Be³⁺ in a spherical cavity with a screening cloud: local-energy bounds

In atomic units, H = −½∇² − 4/r + 4.5 − 1.5r² acts in the 3D continuum region r < 1, with ψ = 0 at r = 1. The terms after the first two are the potential of a uniform cloud of charge −3 that fills the ball. Bound E, the lowest level with ℓ = 2, from both sides. Levels are counted within that sector.

Bounds, including intermediate ones, are rounded outwards (lower ones down, upper ones up). Gaps and shortfalls come from the printed numbers.

The terms 4.5 − 1.5r² are at least 3. Removing the wall at r = 1 lowers every level, to the Coulomb level n = 2 + 1 = 3, so E ≥ −4²/(2·3²) + 3 ≥ 2.111. A share 0.23 of the kinetic energy holds −4/r above its level n = 3, −(8/9)/0.23. The other 0.77 sees the empty cavity, whose lowest level exceeds 16.6, so E ≥ 0.77·16.6 − (8/9)/0.23 + 3 ≥ 11.91. The tangent 4/r ≤ (9/8)/r² + 32/9 turns the empty cavity's Bessel order 5/2 into 2. That function's first positive zero exceeds 5.135, so E ≥ 5.135²/2 − 32/9 + 3 ≥ 12.62.

Put r = x and write the radial function as r² f(x). On 0 < x < 1,
  Hf = [−x f″ − 6f′ − (8 − 9x + 3x³)f]/(2x).
The boundary condition is f(1) = 0. If f > 0 inside, E lies between the extremes of the local energy e = Hf/f (Barta). For e to stay finite, f needs f′(0) = −(4/3)f(0) (the cusp) and f″(1) = −6f′(1).

Degree 3 allows:
  f = (1 − x)(3 − x − x²) = 3 − 4x + x³,
  f′ = −4 + 3x²,
  f″ = 6x,
  2x·Hf = 59x − 60x² − 17x³ + 21x⁴ − 3x⁶,
  e = (59 − x − 18x² + 3x³ + 3x⁴)/(6 − 2x − 2x²).
Expand both polynomials in x^j(1 − x)^(4 − j):
j | numerator | denominator | ratio
0 | 59 | 6 | 9.8
1 | 235 | 22 | 10.7
2 | 333 | 28 | 11.9
3 | 200 | 14 | 14.3
4 | 46 | 2 | 23.0
The denominators are positive, so f has no other zero and e is a weighted mean of the ratios. Rows 0 and 4 prove 9.8 ≤ E ≤ 23.0.

Degree 6 does better:
  f = (1 − x)(60 − 20x − 54x² + 19x³ + 16x⁴ − 7x⁵) = 60 − 80x − 34x² + 73x³ − 3x⁴ − 23x⁵ + 7x⁶,
  f′ = −80 − 68x + 219x² − 12x³ − 115x⁴ + 42x⁵,
  f″ = −68 + 438x − 36x² − 460x³ + 210x⁴,
  2x·Hf = 1656x − 2200x² − 962x³ + 2071x⁴ − 203x⁵ − 482x⁶ + 72x⁷ + 69x⁸ − 21x⁹,
  e = (1656 − 544x − 1506x² + 565x³ + 362x⁴ − 120x⁵ − 48x⁶ + 21x⁷)/(120 − 40x − 108x² + 38x³ + 32x⁴ − 14x⁵).
Expand both polynomials in x^j(1 − x)^(7 − j):
j | numerator | denominator | ratio
0 | 1656 | 120 | 13.8000
1 | 11048 | 800 | 13.8100
2 | 30006 | 2172 | 13.8149
3 | 42835 | 3098 | 13.8267
4 | 34642 | 2504 | 13.8347
5 | 15912 | 1150 | 13.8365
6 | 3856 | 280 | 13.7714
7 | 386 | 28 | 13.7857
Rows 6 and 5, rounded outwards, prove 13.7714 ≤ E ≤ 13.8366. Subdivision sharpens that to 13.7839 ≤ E ≤ 13.8248, with e least near x = 0.97.

The next level in the sector is Δ ≈ 23.2 higher. Polynomials fitted to flatten e about a numerical solution's energy, checked exactly, give:
degree | lower | upper | gap/Δ | seconds
5 | 13.63 | 14.00 | 0.016 | 0.008
7 | 13.8170 | 13.8199 | 1.3e-4 | 0.01
9 | 13.818438 | 13.818473 | 1.5e-6 | 0.02
11 | 13.81845517 | 13.81845579 | 2.7e-8 | 0.03

At E ≈ 13.818 the eigenfunction's series begins 1 − 1.33x − 0.569x² + 1.23x³ − 0.0609x⁴ − 0.367x⁵, and f/60 begins 1 − 1.33x − 0.567x² + 1.22x³ − 0.05x⁴ − 0.383x⁵. The printed f of degree 6 has ⟨r⟩ ≈ 0.6298, against 0.6298 for the eigenfunction (both uncertified). Its bounds are 0.0018 Δ apart, while its mean energy is only 7.5e-8 Δ above E (from unrounded values). The comparison bounds fall short of the best upper bound by 0.50 Δ (free atom), 0.082 Δ (shared kinetic energy) and 0.052 Δ (inverse-square tangent).

Local-energy bounds on the same level with ∂ψ/∂r = −σψ at r = 1:
σ | lower | upper
0 | 4.026 | 4.027
1 | 5.812 | 5.813
10 | 11.328 | 11.329
∞ (ψ = 0) | 13.818 | 13.819